Bound states of a network with six attractive vertices and one lead

The wires are AD, AI, CE, EH, FG of length 1; AB, BC, CF, DI, FI, HI of length 2. A half-infinite lead starts at I. A continuous ψ has the energy ∫ψ′² + Σαψ(vertex)², with α = −3/2 at D; α = −1 at E and G; α = −1/2 at B, F and H; α = 0 at A, C and I. Count the levels λ = −κ² below the continuum, and bound them.

Bounds on λ and κ are rounded outwards (lower ones down, upper ones up), and for the supersolution κ coth κℓ is rounded down and κ/sinh κℓ up. Percentages and factors come from the printed bounds, and are rounded up.

For given vertex values, named after the vertices, the least energy is approached with ψ linear on the wires and nearly constant on the leads:

5A²/2 + B²/2 + 2C² + E² + 3F²/2 + H² + 5I²/2 − AB − 2AD − 2AI − BC − 2CE − CF − DI − 2EH − 2FG − FI − HI
= (1/2)(B − A − C)² + (E − C − H)² + 2(A − C/4 − D/2 − I/2)² − (1/2)(D + C/2 + 2I)² + (1/2)(C − F − 2H + I/2)² − 2(H + F/2)² + (31/8)(I − 2F/31)² + (46/31)(F − 31G/46)² − (31/46)G².

With three negative squares, there are exactly three negative levels.

Cutting every wire at its midpoint lowers all levels, and forcing ψ = 0 at a vertex's neighbours raises the lowest. Either way, each attractive vertex is left at the centre of a star, whose κ solves one equation.

vertex | cut star | pinned star
B | κ[2 tanh(κ)] = 1/2, κ ≤ 0.522 | unbound: Σ1/ℓ = 1 ≥ 1/2
D | κ[tanh(κ/2) + tanh(κ)] = 3/2, κ ≤ 1.133 | unbound: Σ1/ℓ = 3/2 ≥ 3/2
E | κ[2 tanh(κ/2)] = 1, κ ≤ 1.044 | unbound: Σ1/ℓ = 2 ≥ 1
F | κ[tanh(κ/2) + 2 tanh(κ)] = 1/2, κ ≤ 0.461 | unbound: Σ1/ℓ = 2 ≥ 1/2
G | κ[tanh(κ/2)] = 1, κ ≤ 1.544 | unbound: Σ1/ℓ = 1 ≥ 1
H | κ[tanh(κ/2) + tanh(κ)] = 1/2, κ ≤ 0.602 | unbound: Σ1/ℓ = 3/2 ≥ 1/2

So λ₁ ≥ −2.39. No pinned star binds, though the network does.

For given vertex values, the least energy plus κ²∫ψ² is a quadratic form. Its matrix Q has the diagonal α + κ×(leads) + Σκ coth κℓ and the off-diagonals −κ/sinh κℓ. At κ = 0.95, (κ coth κℓ, κ/sinh κℓ) is (1.284, 0.865) for ℓ = 1; (0.993, 0.291) for ℓ = 2. Rounded down and applied to (2, 1, 3, 3, 3, 17, 52, 2, 2), Q gives

A: 3.561×2 − 0.291×1 − 0.865×(3 + 2) = 2.506
B: 1.486×1 − 0.291×(2 + 3) = 0.031
C: 3.270×3 − 0.291×(1 + 17) − 0.865×3 = 1.977
D: 0.777×3 − 0.865×2 − 0.291×2 = 0.019
E: 1.568×3 − 0.865×(3 + 2) = 0.379
F: 2.770×17 − 0.291×(3 + 2) − 0.865×52 = 0.655
G: 0.284×52 − 0.865×17 = 0.063
H: 1.777×2 − 0.865×3 − 0.291×2 = 0.377
I: 5.213×2 − 0.865×2 − 0.291×(3 + 17 + 2) = 2.294

Such a positive vector with no negative row (a supersolution) makes Q positive semidefinite, so λ₁ ≥ −0.9025. In general Q has one negative pivot for each level below −κ². Take the pivots from A to I.

At κ = 0.941 they are 3.54, 1.45, 3.19, 0.549, 1.32, 2.72, 0.0030, 1.10, 0.866, and at 0.94 the negative one is I's −1.1, so −0.8855 ≤ λ₁ ≤ −0.8836.
At κ = 0.677 they are 3.07, 1.00, 2.56, 0.128, 0.958, 2.12, −0.257, 0.529, 0.028, and at 0.676 the negative ones are G's −0.26 and I's −0.029, so −0.4584 ≤ λ₂ ≤ −0.4569.
At κ = 0.498 they are 2.82, 0.746, 2.15, −0.122, 0.745, 1.76, −0.441, 0.0063, 4.19, and at 0.497 the negative ones are D's −0.12, G's −0.44 and I's −0.56, so −0.24801 ≤ λ₃ ≤ −0.24700.

Against those upper bounds, κ² of the deepest cut stars overstates the binding energies by at most a factor of 2.7, a factor of 2.9 and a factor of 4.5, and the supersolution, with κ set just above the numerical ground state's, overstates the first by at most 2.2%.

With R the inverse of the zero-energy form's matrix, changing one α by −1/Rᵥᵥ makes that form singular, and a level passes through zero.

vertex | α | Rᵥᵥ | the count becomes
A | 0 | 2/31 | 4 for α < −31/2
B | −1/2 | 70/31 | 4 for α < −33/35 ≈ −0.943
C | 0 | 2/31 | 4 for α < −31/2
D | −3/2 | −75/62 | 2 for α ≥ −101/150 ≈ −0.673
E | −1 | −89/62 | 2 for α ≥ −27/89 ≈ −0.303
F | −1/2 | 0 | 3 for every α
G | −1 | −46/31 | 2 for α ≥ −15/46 ≈ −0.326
H | −1/2 | −1/2 | 2 for α ≥ 3/2
I | 0 | 8/31 | 4 for α < −31/8 ≈ −3.88